Bottom of the lowest band, from local energies, in a monoclinic lattice with space group Pc

A particle in the infinite continuum has H = −∇² + V, where

V = −0.4 C₁ − 0.4 C₂ − 0.3 C₃ + 0.3 C₄
C₁ = cos x
C₂ = sin x
C₃ = cos x cos y
C₄ = sin y sin z

The coordinates are the phases bᵢ·r of the cell's reciprocal basis, so ∇² = ∂x² + 0.5∂x∂z + 1.25∂y² + 1.5∂z², with energies in units of ħ²b₁²/2m. Reciprocal vectors G = (h, j, l) have integer entries, and |G|² = h² + 0.5hl + 1.25j² + 1.5l². Bound the least energy E₀, which is measured from V's mean.

Bounds are rounded outwards (lower ones down, upper ones up). Percentages come from the printed numbers.

Term by term V ≥ −(0.4×1 + 0.4×1 + 0.3×1 + 0.3×1) = −1.4, and subdividing the cell proves V ≥ v = −0.946. To improve on E₀ ≥ −0.946, write H = (∇ + ∇S)†·(∇ + ∇S) + ε, with S real and periodic. Here ε = V + ∇²S − |∇S|² is the local energy of exp(−S). The first term is nonnegative and annihilates exp(−S), so min ε ≤ E₀ ≤ max ε (Barta).

Build S from C₁, C₂, C₃ and C₄. Each symmetrized wave C below has −∇²C = tC, so its coefficient in ∇Cᵢ·∇Cⱼ is that in CᵢCⱼ times (tᵢ + tⱼ − t)/2.

wave | t | size at most
C₁ | 1 | 1
C₂ | 1 | 1
C₃ | 2.25 | 1
C₄ | 2.75 | 1
C₅ = cos y | 1.25 | 1
C₆ = sin(x − z) sin y | 3.25 | 1
C₇ = cos(x − z) sin y | 3.25 | 1
C₈ = cos 2x | 4 | 1
C₉ = sin 2x | 4 | 1
C₁₀ = sin(x + z) sin y | 4.25 | 1
C₁₁ = cos(x + z) sin y | 4.25 | 1
C₁₂ = cos 2y | 5 | 1
C₁₃ = cos 2x cos y | 5.25 | 1
C₁₄ = sin 2x cos y | 5.25 | 1
C₁₅ = cos 2z | 6 | 1
C₁₆ = sin(x − z) sin 2y | 7 | 1
C₁₇ = sin(x + z) sin 2y | 8 | 1
C₁₈ = cos 2x cos 2y | 9 | 1
C₁₉ = cos 2y cos 2z | 11 | 1

C₁² = 1/2 + (1/2) C₈, so |∇C₁|² = 1/2 − (1/2) C₈
C₁C₂ = (1/2) C₉, so ∇C₁·∇C₂ = −(1/2) C₉
C₁C₃ = (1/2) C₅ + (1/2) C₁₃, so ∇C₁·∇C₃ = (1/2) C₅ − (1/2) C₁₃
C₁C₄ = −(1/2) C₆ + (1/2) C₁₀, so ∇C₁·∇C₄ = −(1/8) C₆ − (1/8) C₁₀
C₂² = 1/2 − (1/2) C₈, so |∇C₂|² = 1/2 + (1/2) C₈
C₂C₃ = (1/2) C₁₄, so ∇C₂·∇C₃ = −(1/2) C₁₄
C₂C₄ = (1/2) C₇ − (1/2) C₁₁, so ∇C₂·∇C₄ = (1/8) C₇ + (1/8) C₁₁
C₃² = 1/4 + (1/4) C₈ + (1/4) C₁₂ + (1/4) C₁₈, so |∇C₃|² = 9/16 + (1/16) C₈ − (1/16) C₁₂ − (9/16) C₁₈
C₃C₄ = −(1/4) C₁₆ + (1/4) C₁₇, so ∇C₃·∇C₄ = (1/4) C₁₆ − (3/8) C₁₇
C₄² = 1/4 − (1/4) C₁₂ − (1/4) C₁₅ + (1/4) C₁₉, so |∇C₄|² = 11/16 − (1/16) C₁₂ + (1/16) C₁₅ − (11/16) C₁₉

For S = s₁C₁ + s₂C₂ + s₃C₃ + s₄C₄, ε has mean −0.5 s₁² − 0.5 s₂² − 0.5625 s₃² − 0.6875 s₄², and its terms include C₁ times −0.4 − s₁, C₂ times −0.4 − s₂, C₃ times −0.3 − 2.25 s₃ and C₄ times 0.3 − 2.75 s₄.

The coefficients −0.4, −0.4, −2/15 and 6/55 would make ∇²S cancel V. Tuned for a term-by-term estimate, S = −0.38 C₁ − 0.38 C₂ − 0.13 C₃ + 0.11 C₄ gives
ε = −0.162225 − 0.02 C₁ − 0.02 C₂ − 0.0075 C₃ − 0.0025 C₄ − 0.0494 C₅ − 0.01045 C₆ + 0.01045 C₇ − 0.00105625 C₈ + 0.1444 C₉ − 0.01045 C₁₀ + 0.01045 C₁₁ + 0.0018125 C₁₂ + 0.0494 C₁₃ + 0.0494 C₁₄ − 0.00075625 C₁₅ + 0.00715 C₁₆ − 0.010725 C₁₇ + 0.00950625 C₁₈ + 0.00831875 C₁₉.
The waves add up to at most 0.4238 in size, so E₀ ≥ −0.587.

Tuned for the true minimum, S = −0.25 C₁ − 0.27 C₂ − 0.12 C₃ + 0.1 C₄ gives
ε = −0.082675 − 0.15 C₁ − 0.13 C₂ − 0.03 C₃ + 0.025 C₄ − 0.03 C₅ − 0.00625 C₆ + 0.00675 C₇ − 0.0061 C₈ + 0.0675 C₉ − 0.00625 C₁₀ + 0.00675 C₁₁ + 0.001525 C₁₂ + 0.03 C₁₃ + 0.0324 C₁₄ − 0.000625 C₁₅ + 0.006 C₁₆ − 0.009 C₁₇ + 0.0081 C₁₈ + 0.006875 C₁₉.
At (π/2, 0, π/2), ε ≈ −0.279, and subdivision proves −0.284 ≤ ε ≤ 0.24 everywhere.

Since min ε is concave in S, it can be maximized numerically, and then proved by subdivision. The listed waves join S in order of their terms' sizes in the last ε above. The shortfall is measured from the upper end of −0.16154 ≤ E₀ ≤ −0.16153, which Ritz's method and a Schur complement give in 467 fully symmetric functions (the ground state is positive, so it has that symmetry).

waves in S | rounded coefficients of C₁, C₂, C₃, C₄ | E₀ ≥ | relative shortfall | time
C₁, C₂, C₃ and C₄ | −0.25, −0.27, −0.12, 0.10 | −0.283 | 75% | 0.1 s
+ C₉, C₁₄ | −0.31, −0.33, −0.13, 0.10 | −0.242 | 50% | 0.1 s
+ C₅, C₁₃, C₁₇ | −0.35, −0.33, −0.12, 0.11 | −0.204 | 26% | 0.2 s
+ C₆, C₇, C₁₁, C₁₈, C₁₉ | −0.35, −0.34, −0.12, 0.11 | −0.192 | 19% | 0.4 s
+ C₈, C₁₀, C₁₂, C₁₅, C₁₆ | −0.34, −0.34, −0.12, 0.11 | −0.185 | 15% | 0.6 s
+ 19 more from the previous row's ε | −0.37, −0.36, −0.13, 0.11 | −0.1666 | 3.1% | 4.2 s

Add one wave to C₁, C₂, C₃ and C₄ and optimize again, for six of the 15 others. C₅ with a rounded coefficient of −0.044 gives E₀ ≥ −0.253 (removing 25% of the shortfall), C₉ with 0.020 gives −0.245 (31%), C₁₃ with 0.0076 gives −0.278 (4.1%), C₁₄ with 0.013 gives −0.267 (13%) and C₁₈ with 0.0020 gives −0.278 (4.1%). C₁₇ removes little or nothing.

Second-order perturbation theory gives −0.4²×(1/2)/1 − 0.4²×(1/2)/1 − 0.3²×(1/4)/2.25 − 0.3²×(1/4)/2.75 ≈ −0.1782, which is provably too low, by about 10% of |E₀|.